Onsager's lower bound for Es⁺

The einsteinium ion Es⁺ has 98 electrons and a fixed nucleus, with H = Σᵢ(−½∇ᵢ² − 99/rᵢ) + W (continuum, nonrelativistic, atomic units), where W sums 1/rᵢⱼ over 4753 pairs. Bound its lowest energy E by replacing W with a one-electron potential.

Bounds are rounded outwards (lower ones down, upper ones up). Gaps and percentages come from the printed numbers.

The Hartree–Fock determinant [Rn] 5f¹² ³H gives E ≤ −30544. Its repulsion, 11425, is a spherical Hartree energy of 11912 less X = 487 for exchange and self-interaction. Dropping W leaves hydrogenic shells with 2, 8, 18, 32 and 38 electrons, so E ≥ −99²(2/2 + 8/8 + 18/18 + 32/32 + 38/50) ≥ −46653.

Smear each electron into a unit cloud ∝ exp(−|x − xᵢ|²/s²). By Newton's theorem two clouds repel by at most 1/rᵢⱼ, and the 98 clouds minus any screening charge σ have positive Coulomb energy, a square that we drop. If σ is a sum of Gaussians with charges q and radii a,

W ≥ Σᵢu(rᵢ) − D,  u(r) = Σq erf(r/√(a² + s²))/r − 1/(√(2π)s),  D = ΣΣqq′/√(π(a² + a′²)).

The electrons are now independent, so E is at least the sum of the 98 lowest levels of −½∇² − 99/r + u, less D. One Gaussian, with q = 73.3, a = 0.21 and s = 0.055, makes u = 73.3 erf(r/√0.047125)/r − 1/(0.055√(2π)) and D = 73.3²/(0.21√(2π)) ≤ 10207.02. Sturm counts bound the levels from below, per electron: 1s² −4527.58, 2s² −862.53, 2p⁶ −859.41, 3s² −221.45, 3p⁶ −215.69, 3d¹⁰ −203.49, 4s² −65.37, 4p⁶ −60.46, 4d¹⁰ −49.93, 5s² −35.07, 5p⁶ −33.12, 4f¹⁴ −32.54, 5d¹⁰ −29.30, 6s² −23.84, 5f¹⁴ −23.53, 6p⁴ −22.89, so E ≥ −22187.50 − 10207.02 ≥ −32395.

Mean radii run from 0.015 to 1.8, so let each electron take, at each r, the allowed s that makes u largest. Each row refits the parameters (the first four rows start from the later ones), and its gap is measured from −30544.

Gaussians in σ | total charge | allowed widths | E ≥ | gap | gap/X | seconds
1 | 73.3 | 0.055 | −32395 | 1851 | 3.80 | 0.8
6 | 97.49 | 0.043 | −31634 | 1090 | 2.24 | 1
6 | 97.4 | 0.025, 0.096 | −31235 | 691 | 1.42 | 1
6 | 97.3 | 0.02, 0.054, 0.17 | −31129 | 585 | 1.20 | 1
1 | 72.5 | all | −32063 | 1519 | 3.12 | 0.4
2 | 86.9 | all | −31185 | 641 | 1.32 | 0.6
3 | 94.4 | all | −31044 | 500 | 1.03 | 2
4 | 96.1 | all | −31023 | 479 | 0.984 | 2
5 | 98 | all | −31020 | 476 | 0.977 | 3
6 | 98.1 | all | −31019 | 475 | 0.975 | 2

Of the first row's gap, more Gaussians alone remove 41%, free widths alone 18%, and both 74%.

With the single width 0.043, (q, a) = (4.2, 0.047), (0.59, 0.067), (14.6, 0.09), (34.3, 0.23), (29.5, 0.62), (14.3, 1.5) gives D ≤ 11254.52 and, per electron, the lower bounds 1s² −4436.03, 2s² −800.73, 2p⁶ −789.73, 3s² −208.77, 3p⁶ −199.21, 3d¹⁰ −177.51, 4s² −59.93, 4p⁶ −54.90, 4d¹⁰ −44.42, 4f¹⁴ −28.83, 5s² −19.98, 5p⁶ −17.89, 5d¹⁰ −13.96, 6s² −10.60, 6p⁶ −10.05, 7s² −9.52, 7p⁶ −9.45, 6d⁴ −9.43, so E ≥ −20378.74 − 11254.52 ≥ −31634.

The last row's (q, a) = (1.5, 0.014), (5, 0.038), (13.8, 0.092), (32.1, 0.23), (29.8, 0.58), (15.9, 1.3) gives D ≤ 11888.52 (the unrounded sum of self-energies near 64.1, 262, 826, 1787, 611, 77.6 and cross terms near 209, 251, 236, 86.9, 20.7, 782, 777, 289, 69.0, 2018, 790, 190, 1730, 436, 376). At a few radii, with one term for each Gaussian and the smeared electron's self-energy last, adding the terms as rounded:

r | best s | u(r) | screened charge 99 − ru
0.01 | 0.011 | 86 + 140 + 167 + 157 + 58 + 14 − 36 = 586 | 93.1
0.03 | 0.016 | 48 + 116 + 161 + 156 + 58 + 14 − 25 = 528 | 83.2
0.1 | 0.035 | 15.0 + 49.7 + 117.2 + 146.6 + 57.3 + 13.8 − 11.4 = 388.2 | 60.2
0.3 | 0.083 | 5.0 + 16.7 + 46.0 + 98.1 + 52.7 + 13.5 − 4.8 = 227.2 | 30.8
1 | 0.29 | 1.50 + 5.00 + 13.80 + 32.10 + 28.93 + 11.32 − 1.38 = 91.27 | 7.7
3 | 1.1 | 0.50 + 1.67 + 4.60 + 10.70 + 9.93 + 5.23 − 0.36 = 32.27 | 2.2

Its lowest levels, beside those of the bare nucleus:

subshell | electrons | −99²/2n² | level ≥ | running sum
1s | 2 | −4901 | −4330.31 | −8660.62
2s | 2 | −1225 | −767.22 | −10195.06
2p | 6 | −1225 | −746.10 | −14671.66
3s | 2 | −545 | −199.58 | −15070.82
3p | 6 | −545 | −188.67 | −16202.84
3d | 10 | −545 | −167.73 | −17880.14
4s | 2 | −306 | −52.74 | −17985.62
4p | 6 | −306 | −47.47 | −18270.44
4d | 10 | −306 | −37.43 | −18644.74
4f | 14 | −306 | −23.36 | −18971.78
5s | 2 | −196 | −11.69 | −18995.16
5p | 6 | −196 | −9.52 | −19052.28
5d | 10 | −196 | −5.60 | −19108.28
6s | 2 | −136 | −1.76 | −19111.80
6p | 6 | −136 | −1.15 | −19118.70
5f | 12 | −196 | −0.94 | −19129.98

So E ≥ −19129.98 − 11888.52 ≥ −31019, and the gap of 475 is 1.6% of the upper bound's size and 4.2% of the repulsion. Deleting each Gaussian in turn, without refitting, costs 66, 362, 1348, 2903, 878 and 93.

Evaluating each step in the determinant splits the gap (uncertified):

source | first row | last row
smearing | 703 | 205
square: clouds about their spherical mean | 414 | 264
square: that mean minus σ | 604 | 2
the rest: orbital relaxation, mesh and rounding | 130 | 4

The hole energy, u minus the potential of σ, stands in for exchange. Per electron:

orbital | ⟨r⟩ | s there | exchange | hole energy | ratio
1s | 0.015 | 0.012 | −34.9 | −53.3 | 1.5
2s | 0.064 | 0.026 | −14.7 | −25.5 | 1.7
2p | 0.054 | 0.023 | −14.7 | −28.3 | 1.9
3s | 0.16 | 0.050 | −7.69 | −13.9 | 1.8
3p | 0.15 | 0.047 | −7.56 | −14.6 | 1.9
3d | 0.13 | 0.042 | −7.43 | −15.5 | 2.1
4s | 0.33 | 0.090 | −4.20 | −7.64 | 1.8
4p | 0.33 | 0.090 | −4.04 | −7.77 | 1.9
4d | 0.32 | 0.088 | −3.78 | −7.83 | 2.1
4f | 0.31 | 0.085 | −3.39 | −7.81 | 2.3
5s | 0.67 | 0.19 | −2.02 | −3.82 | 1.9
5p | 0.70 | 0.20 | −1.87 | −3.72 | 2.0
5d | 0.77 | 0.22 | −1.56 | −3.39 | 2.2
5f | 1.1 | 0.33 | −0.990 | −2.45 | 2.5
6s | 1.6 | 0.52 | −0.641 | −1.40 | 2.2
6p | 1.8 | 0.60 | −0.495 | −1.19 | 2.4

Summed over the determinant's electrons, hole energies overshoot exchange by 37, 103, 135, 132, 51 and 5.7 in shells n = 1, 2, 3, 4, 5 and 6. The gap is 663 times the 5f orbital's binding energy, 0.716, far too coarse for ionization energies.